Cluster expansion of a lattice gas on the kagome bilayer: how to share the energy among clusters

The infinite kagome bilayer consists of the integer points (x, y, z) with z = 0 or 1, and x and y not both even, with metric R² = x² + xy + y² + z². Each site has an occupation n = 0 or 1, and H = Σ V nᵢnⱼ + Σ W nᵢnⱼnₖ − Σ μ nᵢ, counting each pair once, with couplings labelled by symmetry class. W acts on every image of the equilateral triangle (1,0,0), (0,1,0), (1,1,0) (2/3 per site).

class | R² | example | pairs per site
1 | 1 | (1,0,0) to (0,1,0), Δz = 0 | 2
1′ | 1 | (1,0,0) to (1,0,1), Δz = ±1 | 1/2

Bound the ground-state energy per site, E₀, for (V₁, V₁′, W, μ) = (2, 1, 1, 1), (4, −1, −2, 2) and (6, 6, 1, 15).

With spatial averages θ = ⟨n⟩, P = ⟨nᵢnⱼ⟩ and T = ⟨nᵢnⱼnₖ⟩, the energy per site is E = 2V₁P₁ + (1/2)V₁′P₁′ + (2/3)WT − μθ. If a cluster's energy ε averages to E over its symmetry images, then E₀ ≥ min ε. Equal shares divide each coefficient by the number of such terms in the cluster. Optimized shares, from a linear program, move weight between terms that are congruent under the lattice's symmetries. Consistent marginals also allow differences of congruent products that are not in H, which average to zero too. Every bound is checked exactly on all states. The clusters need not be nested, and a site's letter also stands for its value.

sites | cluster | terms in θ, P₁, P₁′, T | states up to symmetry
6 | a (1,0,0), b (0,1,0), c (1,1,0), d (1,0,1), e (0,1,1), f (1,1,1) | 6, 6, 3, 2 | 13
10 | a (1,0,0), b (0,1,0), c (1,1,0), d (2,1,0), e (1,2,0), f (1,0,1), g (0,1,1), k (1,1,1), l (2,1,1), m (1,2,1) | 10, 12, 5, 4 | 168
12 | a (−1,−1,0), b (0,−1,0), c (−1,0,0), d (1,0,0), e (0,1,0), f (1,1,0), g (−1,−1,1), k (0,−1,1), l (−1,0,1), m (1,0,1), o (0,1,1), p (1,1,1) | 12, 12, 6, 4 | 592

The 6-site cluster can be checked by hand. The table below lists its states up to symmetry, with their sums of the terms in θ, P₁, P₁′, T, and their energies.
For (2, 1, 1, 1), equal shares for (θ, P₁, P₁′, T) are (−1/6, 2/3, 1/6, 1/3), which gives ε₁ ≥ −1/3.
For (4, −1, −2, 2), equal shares are (−1/3, 4/3, −1/6, −2/3), which gives ε₂ ≥ −5/6.
For (6, 6, 1, 15), equal shares are (−5/2, 2, 1, 1/3), which gives ε₃ ≥ −11/2.

abcdef | sums of its terms | 6ε₁ | 6ε₂ | 6ε₃
000000 | 0, 0, 0, 0 | 0 | 0 | 0
000001 | 1, 0, 0, 0 | −1 | −2 | −15
000011 | 2, 1, 0, 0 | 2 | 4 | −18
000111 | 3, 3, 0, 1 | 11 | 14 | −7
001001 | 2, 0, 1, 0 | −1 | −5 | −24
001010 | 2, 0, 0, 0 | −2 | −4 | −30
001011 | 3, 1, 1, 0 | 2 | 1 | −27
001110 | 3, 1, 0, 0 | 1 | 2 | −33
001111 | 4, 3, 1, 1 | 11 | 11 | −16
011011 | 4, 2, 2, 0 | 6 | 6 | −24
011101 | 4, 2, 1, 0 | 5 | 7 | −30
011111 | 5, 4, 2, 1 | 15 | 16 | −13
111111 | 6, 6, 3, 2 | 25 | 25 | 4

For (2, 1, 1, 1), take particles only at (0,1,0), (1,1,1), with periods (2,0,0), (0,2,0) (6-site cell). Its moments (θ, P₁, P₁′, T) are (1/3, 0, 0, 0), so E₀ ≤ −1/3. The table gives a lowest state of each cluster under equal shares, and its lower bounds. Gaps, in brackets, are relative to the ordering energy (a uniformly random configuration’s energy minus this one’s), 17/24 + 1/3 = 25/24. Consistent marginals gain nothing over optimized shares on these clusters. An entry “same” repeats the bound to its left.

sites | lowest state | equal | optimized
6 | 001010 | −1/3 | same
10 | 0100110010 | −2/5 (6.4%) | −1/3
12 | 001001010010 | −1/3 | same

So E₀ = −1/3. On 10 sites equal shares pick 0100110010, which, averaged over the cluster's symmetries, gives ⟨c⟩ = 0 but ⟨a⟩ = 1/2, although these are congruent.

For (4, −1, −2, 2), take particles only where x ≡ 0 mod 2 (6-site cell). Its moments are (1/3, 0, 1/3, 0), so E₀ ≤ −5/6. Gaps, in brackets, are relative to the ordering energy, 17/24 + 5/6 = 37/24. Consistent marginals gain nothing over optimized shares on these clusters.

sites | lowest state | equal | optimized
6 | 001001 | −5/6 | same
10 | 0100101001 | −1 (11%) | −5/6
12 | 001001001001 | −5/6 | same

So E₀ = −5/6.

For (6, 6, 1, 15), take particles only where y + z ≡ 0 mod 2 (6-site cell). Its moments are (1/2, 1/6, 0, 0), so E₀ ≤ −11/2. Gaps, in brackets, are relative to the ordering energy, −11/3 + 11/2 = 11/6. Consistent marginals gain nothing over optimized shares on these clusters.

sites | lowest state | equal | optimized
6 | 001110 | −11/2 | same
10 | 0100110010 | −6 (27%) | −11/2
12 | 001001110110 | −11/2 | same

So E₀ = −11/2.

The linear programs for the two largest clusters took 0.07 s on 10 sites and 0.2 s on 12 sites.